Effective mass along ∇z from the ground state's density, in an orthorhombic lattice with space group Pnc2

In the infinite continuum, H = −∇² + (∇²√ρ)/√ρ has ground state √ρ, where

ρ = 1 − 0.1 C₁ + 0.4 C₂ + 0.15 C₃ − 0.25 C₄
C₁ = cos x
C₂ = cos y cos z
C₃ = sin 2z
C₄ = sin x sin y

The coordinates are the phases of the reciprocal basis vectors, in which ∇² = ∂x² + 1.5∂y² + 0.5∂z². For small k along ∇z the lowest band is φ|k|². Bound φ = m/m*, which is also a mean-field condensate's superfluid fraction at this density.

Bounds are rounded outwards (lower ones down, upper ones up). Percentages come from the printed numbers.

For periodic u, the state √ρ exp(iκ(z + u)) has energy κ²J, where J = ⟨ρ|∇(z + u)|²⟩ is a mean over the cell. The best u is exact to order κ², so φ = min J/0.5. Subdividing the cell proves 0.4 ≤ ρ ≤ 1.6, so φ ≥ 0.4. By Cauchy–Schwarz, any conserved current also gives a lower bound. A uniform one gives φ ≥ 1/⟨1/ρ⟩ ≥ 0.91, and straight streamlines (Leggett) the mean of each line's harmonic mean, φ ≥ 0.94. At fixed z, ρ averages to 1 + 0.15 sin 2z, so the best u(z) gives the harmonic mean of that, φ ≤ 0.989.

Any u has a residual r = ∇·ρ∇(z + u), and correcting it would lower J by exactly ⟨r (−∇·ρ∇)⁻¹ r⟩. Replacing ρ there by its extremes puts the minimum between J − R/0.4 and J − R/1.6, where R = ⟨r (−∇²)⁻¹ r⟩. These eleven waves are needed, with −∇²f = tf:

wave | t | mean square
f₁ = cos y sin z | 2 | 1/4
f₂ = cos 2z | 2 | 1/2
f₃ = cos y cos z | 2 | 1/4
f₄ = sin 2z | 2 | 1/2
f₅ = cos x cos y sin z | 3 | 1/8
f₆ = cos x cos 2z | 3 | 1/4
f₇ = sin x sin y cos 2z | 4.5 | 1/8
f₈ = cos y cos 3z | 6 | 1/4
f₉ = sin x sin 2y sin z | 7.5 | 1/8
f₁₀ = cos 2y sin 2z | 8 | 1/4
f₁₁ = sin 4z | 8 | 1/2

∇z·∇C₁ = 0, ∇z·∇C₂ = −0.5 f₁, ∇z·∇C₃ = f₂ and ∇z·∇C₄ = 0. So u = 0 has r = −0.2 f₁ + 0.15 f₂ and R = 0.2²×(1/4)/2 + 0.15²×(1/2)/2 ≈ 0.01063, giving 0.946 ≤ φ ≤ 0.987. Next vary u in f₁ and f₂.

−∇·(C₁∇f₁) = 2 f₅
−∇·(C₂∇f₁) = (1/4) f₄ + f₁₀
−∇·(C₃∇f₁) = (1/2) f₃ − (3/2) f₈
−∇·(C₄∇f₁) = (7/4) f₉
−∇·(C₁∇f₂) = 2 f₆
−∇·(C₂∇f₂) = (1/2) f₃ + (3/2) f₈
−∇·(C₃∇f₂) = 2 f₁₁
−∇·(C₄∇f₂) = 2 f₇

With coefficients c₁ and c₂, J = 0.5 + 0.1 c₁ − 0.15 c₂ + 0.5 c₁² + c₂². Near its minimum, u = −0.1 f₁ + 0.07 f₂ has J ≈ 0.48940 and
r = 0.01 f₂ − 0.0065 f₃ + 0.01 f₄ − 0.02 f₅ + 0.014 f₆ + 0.035 f₇ − 0.0645 f₈ − 0.04375 f₉ + 0.04 f₁₀ − 0.021 f₁₁.
Then R ≈ 0.000405 (its largest parts being 43% from f₈, 12% from f₁₀ and 8.4% from f₇), so 0.9767 ≤ φ ≤ 0.9783. The best u has the symmetry of ∇z·∇ρ, and all such waves up to a cutoff give:

symmetrized waves in u | J/0.5 ≤ | φ ≥ | φ ≤ | width/(1 − φ) | time
5 with t ≤ 2 | 0.9787 | 0.9767 | 0.9783 | 7.2% | 1 ms
13 with t ≤ 4.5 | 0.9786 | 0.9769 | 0.9782 | 5.9% | 7 ms
32 with t ≤ 8 | 0.977876 | 0.977783 | 0.977853 | 0.32% | 53 ms
77 with t ≤ 15 | 0.977841 | 0.977823 | 0.977837 | 0.063% | 19 ms
182 with t ≤ 27 | 0.97783268 | 0.97783202 | 0.97783251 | 0.0022% | 0.2 s

So 1.02267002 ≤ m*/m ≤ 1.02267055. Second order in ρ − 1 gives 1 − 0.01063/0.5, which is provably too high, by about 4.1% of 1 − φ. Along ∇x, φ lies in [0.9883, 0.9884], so that direction is lighter. Along ∇y, φ lies in [0.9588, 0.9589], so that direction is heavier.

Changing the modulation gives:

ρ | second order | certified φ
1 − 0.05 C₁ + 0.2 C₂ + 0.075 C₃ − 0.125 C₄ | 0.9947 | [0.9946, 0.9947]
1 + 0.4 C₂ + 0.15 C₃ − 0.25 C₄ | 0.9788 | [0.9779, 0.9780]
1 − 0.1 C₁ + 0.15 C₃ − 0.25 C₄ | 0.9888 | [0.9885, 0.9886]
1 − 0.1 C₁ + 0.4 C₂ − 0.25 C₄ | 0.9900 | [0.9897, 0.9898]
1 − 0.1 C₁ + 0.4 C₂ + 0.15 C₃ | 0.9788 | [0.9780, 0.9781]